Barta's bound for the XXZ model on a polyhedron of 4 triangles and 10 quadrilaterals

For 14 spins 1/2, H = Σ (−SᵢˣSⱼˣ − SᵢʸSⱼʸ − 0.5 SᵢᶻSⱼᶻ) over 26 bonds: the path 1–2–…–14, 1–6, 1–13, 2–5, 2–12, 3–10, 4–7, 4–9, 5–7, 6–14, 8–11, 8–14, 10–12, 11–13. Bound the lowest energy E with total Sᶻ = 0, and the step from E to the lowest energy with Sᶻ = 1.

Bounds are rounded outwards (lower ones down, upper ones up) unless marked “about”, and the stars' minima are rounded down. Errors and the step's range come from the printed bounds.

Every exchange element is −1/2, though the graph has odd loops, so E ≥ min Hψ/ψ for any ψ > 0 on the 3432 configurations with 7 spins down. If a counts antiparallel bonds, ψ = 1 has Hψ/ψ = −3.25 − 0.25a. As a is at most 22 and averages 26×2×7×7/(14×13) = 14, −8.75 ≤ E ≤ −6.750.

Take ψ = tᵃ with t = 1.05. Exchanging an antiparallel bond's spins adds −½t^(the change in a) to the diagonal energy. The worst configuration at each a:
a | configurations | down spins of the worst | Hψ/ψ
22 | 8 | {2,4,5,6,8,10,13} | 2.25 − ½(1 + t⁻² + 6t⁻³ + 7t⁻⁴ + 6t⁻⁵ + t⁻⁶) ≥ −6.899
21 | 8 | {1,3,5,7,9,11,12} | 2 − ½(6t⁻² + 3t⁻³ + 6t⁻⁴ + 6t⁻⁵) ≥ −6.836
20 | 8 | {2,3,6,7,9,11,13} | 1.75 − ½(4t⁻¹ + 10t⁻² + 6t⁻³) ≥ −7.282
19 | 64 | {1,2,4,6,8,10,11} | 1.5 − ½(t³ + t² + 1 + 2t⁻¹ + 6t⁻² + 4t⁻³ + 2t⁻⁴ + 2t⁻⁵) ≥ −7.138
18 | 132 | {1,3,4,6,8,11,12} | 1.25 − ½(4 + 8t⁻¹ + 6t⁻²) ≥ −7.281
17 | 256 | {1,4,5,6,8,10,11} | 1 − ½(3t² + 3t + 1 + 3t⁻¹ + 2t⁻² + 3t⁻³ + 2t⁻⁴) ≥ −7.183
16 | 360 | {1,3,5,6,8,10,11} | 0.75 − ½(3t² + 4t + 2 + 4t⁻¹ + 3t⁻²) ≥ −7.270
15 | 536 | {1,2,3,6,8,9,11} | 0.5 − ½(t³ + 3t² + 3t + 4 + 3t⁻¹ + t⁻²) ≥ −7.190
14 | 712 | {1,3,6,7,8,10,11} | 0.25 − ½(6t² + 8t) ≥ −7.258
13 | 504 | {1,3,6…10} | −½(t⁴ + t³ + 4t² + 5t + 1 + t⁻¹) ≥ −6.993
12 | 372 | {2,4,5,7,8,11,12} | −0.25 − ½(2t⁴ + 2t³ + 4t² + 4t) ≥ −6.929
11 | 248 | {1,2,3,5,6,9,10} | −0.5 − ½(t⁵ + 2t⁴ + 2t³ + 3t² + t + 1 + t⁻¹) ≥ −6.667
10 | 120 | {1,2,4,5,7,8,9} | −0.75 − ½(t⁵ + 2t⁴ + 3t³ + 2t² + t + t⁻¹) ≥ −6.444
9 | 64 | {1…5,9,10} | −1 − ½(t⁵ + 3t⁴ + t³ + 3t² + t) ≥ −6.219
8 | 36 | {3,4,7…11} | −1.25 − ½(2t⁵ + 4t⁴ + 2t²) ≥ −6.060
6 | 4 | {1…7} | −1.75 − ½(2t⁶ + 4t⁵) ≥ −5.643
So E ≥ −7.282. Raising t worsens the row a = 16, and lowering it a = 20. Numerically, those values of a hold 14% and 0.53% of the true state's weight.

For comparison, a star of d bonds with Sᶻ = m has its lowest level at −Δ/4 − ½√((d+1)²/4 + (Δ² − 1)m²) if |m| ≤ (d − 1)/2, where Δ = −0.5 is the zz coupling. Its polarized states, at Δd/4, lie higher. H is half the sum of the stars of 3 and 4 bonds around every site, with the minima 0.125 − 4/4 and 0.125 − ½√(2.5² − 0.75×0.5²), so E ≥ ½(−4×0.875 − 10×1.107) = −7.285.

The eigenvector certifies −6.86708 ≤ E ≤ −6.86707. Barta's and Rayleigh's bounds, each optimized, with parameters counted after symmetry and errors relative to that upper end:
  tᵃ (1 parameter): −7.270 (5.9%) and −6.847 (0.29%)
  a factor per bond (5 parameters): −7.227 (5.2%) and −6.850 (0.25%)
  + pairs at distance 2 (14 parameters, 0.1 s): −7.006 (2.0%) and −6.8657 (0.020%)
  + all pairs (17 parameters): −6.908 (0.60%) and −6.86683 (0.0035%)
Rayleigh's best t is about 1.073, and at its unrounded value Barta's bound is about −7.5.

With 6 spins down, such functions give [−6.839, −6.7909]. So by them alone the step lies between −6.839 + 6.86683 = 0.02783 and −6.7909 + 6.908 = 0.1171. That sector's eigenvector certifies [−6.79113, −6.79112], and the two eigenvectors narrow the difference to [0.07594, 0.07596].